When does the finite-range well r² first bind in four dimensions, ℓ = 0? Pointwise and averaged bounds

Take H = −∇² − g v(r) (ħ = 1, mass ½) in the continuum in four dimensions, with v(r) = r² for r < 1 and v = 0 beyond. Bound states with ℓ = 0 appear at g = g₁, g₂, …. Write the radial function at zero energy as f, and bound g₁ by iterating from f₀ = 1. Compare the start 1 − r²/2, and the case of ℓ = 1.

Bounds are rounded outwards (lower ones down, upper ones up), and Temple's parameter ρ is rounded down. Errors and gaps come from the printed numbers.

Let h = Gf be the bounded solution of −h″ − 3h′/r = v f on r ≤ 1 with h′(1) = −2h(1), which joins on to the radial function 1/r² outside. G has a positive kernel and eigenvalues 1/gⱼ, so g₁ lies between the extremes of f/Gf for any positive f (Collatz–Wielandt). Put fₙ₊₁ = Gfₙ.

v f₀ = r²
f₁ = 1/8 − r⁴/24
f₀/f₁ has its minimum 1/(1/8) = 8 at r = 0, and has its maximum 1/(1/12) = 12 at r = 1. Indeed f₀ − 8f₁ = r⁴/3 ≥ 0.
v f₁ = r²/8 − r⁶/24
f₂ = 5/384 − r⁴/192 + r⁸/1920
f₁/f₂ has its minimum (1/8)/(5/384) = 48/5 = 9.6 at r = 0, and has its maximum (1/12)/(1/120) = 10 at r = 1. Indeed f₁ − (48/5)f₂ = r⁴(5 − 3r⁴)/600 ≥ 0.
v f₂ = 5r²/384 − r⁶/192 + r¹⁰/1920
f₃ = 61/46080 − 5r⁴/9216 + r⁸/15360 − r¹²/322560
f₂/f₃ has its minimum (5/384)/(61/46080) = 600/61 ≈ 9.8361 at r = 0, and has its maximum (1/120)/(17/20160) = 168/17 ≈ 9.8824 at r = 1.

G is symmetric, so aᵢ₊ⱼ = ∫₀¹ r³ v fᵢ fⱼ dr depends only on i + j, and each aₖ/aₖ₊₁ is a Rayleigh quotient above g₁.
a₀ = 1/6 ≈ 0.1666667
a₁ = 1/48 − 1/240 = 1/60 ≈ 0.01666667, a₀/a₁ = 10
a₂ = 5/2304 − 1/1920 + 1/26880 = 17/10080 ≈ 0.001686508, a₁/a₂ = 168/17 ≈ 9.882353
a₃ = 61/276480 − 1/18432 + 1/215040 − 1/5806080 = 31/181440 ≈ 0.0001708554, a₂/a₃ = 306/31 ≈ 9.870968
a₄ = 277/12386304 − 61/11059200 + 1/2064384 − 1/46448640 + 1/2043740160 = 691/39916800 ≈ 0.00001731101, a₃/a₄ = 6820/691 ≈ 9.869754

Temple's inequality needs a number ρ ≤ g₂. Here Tr G = ∫₀¹ r v dr/2 = 1/8 = 0.125, so g₁ ≤ a₁/a₂ ≤ 9.883 gives g₂ ≥ 1/(1/8 − 1/9.883) ≥ 41.9. With ρ = 41.9, g₁ ≥ (ρaₖ₊₁ − aₖ)/(ρaₖ₊₂ − aₖ₊₁) if the numerator is positive, and k = 0 gives about 0.531667/0.0539980. The row for fₙ gives the extremes of fₙ₋₁/fₙ, and then Temple's lower and Rayleigh's upper bound from the unrounded moments up to a₂ₙ, each pair with its relative gap.

iterate | least ratio | greatest | gap/g₁ | Temple | Rayleigh | gap/g₁
f₁ | 8.00 | 12.00 | 41% | 9.846 | 9.883 | 0.37%
f₂ | 9.60 | 10.00 | 4.1% | 9.86937 | 9.86976 | 0.0040%
f₃ | 9.836 | 9.883 | 0.48% | 9.8696017 | 9.8696063 | 0.000047%

A validated node count gives 9.86960440 < g₁ < 9.86960441, and g₂ ≈ 88.83. Measured from the middle of that interval, the last step divided the least ratio's error by 8.0 and Rayleigh's by 82. Knowing g₂ ≥ 88.8 would raise Temple's bound at f₂ to 9.8696022, and cut its error from 0.0024% to 0.000022%.

Starting instead from f₀ = 1 − r²/2:
v f₀ = r² − r⁴/2
f₁ = 1/12 − r⁴/24 + r⁶/96
f₀/f₁ has its minimum (1/2)/(5/96) = 48/5 = 9.6 at r = 1, and has its maximum 1/(1/12) = 12 at r = 0. Indeed f₀ − (48/5)f₁ = (1 − r²)²(2 − r²)/10 ≥ 0.
v f₁ = r²/12 − r⁶/24 + r⁸/96
f₂ = 1/120 − r⁴/288 + r⁸/1920 − r¹⁰/11520
f₁/f₂ has its minimum (5/96)/(61/11520) = 600/61 ≈ 9.8361 at r = 1, and has its maximum (1/12)/(1/120) = 10 at r = 0. Indeed f₁ − (600/61)f₂ = (1 − r²)²(8 + 16r² − 20r⁴ + 5r⁶)/5856 ≥ 0.
a₀ = 1/6 − 1/8 + 1/40 = 1/15 ≈ 0.06666667
a₁ = 1/72 − 1/192 − 1/240 + 1/384 − 1/2688 = 17/2520 ≈ 0.006746032, a₀/a₁ = 168/17 ≈ 9.882353
a₂ = 1/720 − 1/1920 − 1/2880 + 1/6912 + 1/26880 − 1/46080 + 1/414720 = 31/45360 ≈ 0.0006834215, a₁/a₂ = 306/31 ≈ 9.870968
So a₁/a₂ gives g₁ ≤ 9.8710, an error of 0.014% instead of 0.14%, and f₁/f₂ lies between 9.836 and 10.00, a gap of 1.7% instead of 4.1%.

For ℓ = 1, the radial function is r f, −h″ − 5h′/r = v f with h′(1) = −4h(1), and aᵢ₊ⱼ = ∫₀¹ r⁵ v fᵢ fⱼ dr. From f₀ = 1:
v f₀ = r²
f₁ = 1/16 − r⁴/32
f₀/f₁ has its minimum 1/(1/16) = 16 at r = 0, and has its maximum 1/(1/32) = 32 at r = 1. Indeed f₀ − 16f₁ = r⁴/2 ≥ 0.
v f₁ = r²/16 − r⁶/32
f₂ = 3/1024 − r⁴/512 + r⁸/3072
f₁/f₂ has its minimum (1/16)/(3/1024) = 64/3 ≈ 21.333 at r = 0, and has its maximum (1/32)/(1/768) = 24 at r = 1. Indeed f₁ − (64/3)f₂ = r⁴(3 − 2r⁴)/288 ≥ 0.
a₀ = 1/8 = 0.125
a₁ = 1/128 − 1/384 = 1/192 ≈ 0.005208333, a₀/a₁ = 24
a₂ = 3/8192 − 1/6144 + 1/49152 = 11/49152 ≈ 0.0002237956, a₁/a₂ = 256/11 ≈ 23.27273
a₃ = 19/1179648 − 1/131072 + 1/786432 − 1/11796480 = 19/1966080 ≈ 9.663900×10⁻⁶, a₂/a₃ = 440/19 ≈ 23.15789
a₄ = 211/301989888 − 19/56623104 + 1/16777216 − 1/188743680 + 1/4529848320 = 473/1132462080 ≈ 4.176740×10⁻⁷, a₃/a₄ = 10944/473 ≈ 23.13742
Tr G = 1/16 = 0.0625 and g₁ ≤ a₁/a₂ ≤ 23.28 allow ρ = 51.1. Temple's quotient at f₂ is about 0.000270030/0.0000116792, so the moments give 23.120 ≤ g₁ ≤ 23.1375, while f₁/f₂ lies between 21.3 and 24.00. These gaps are 0.076% and 12% of the node count's g₁ ≈ 23.13.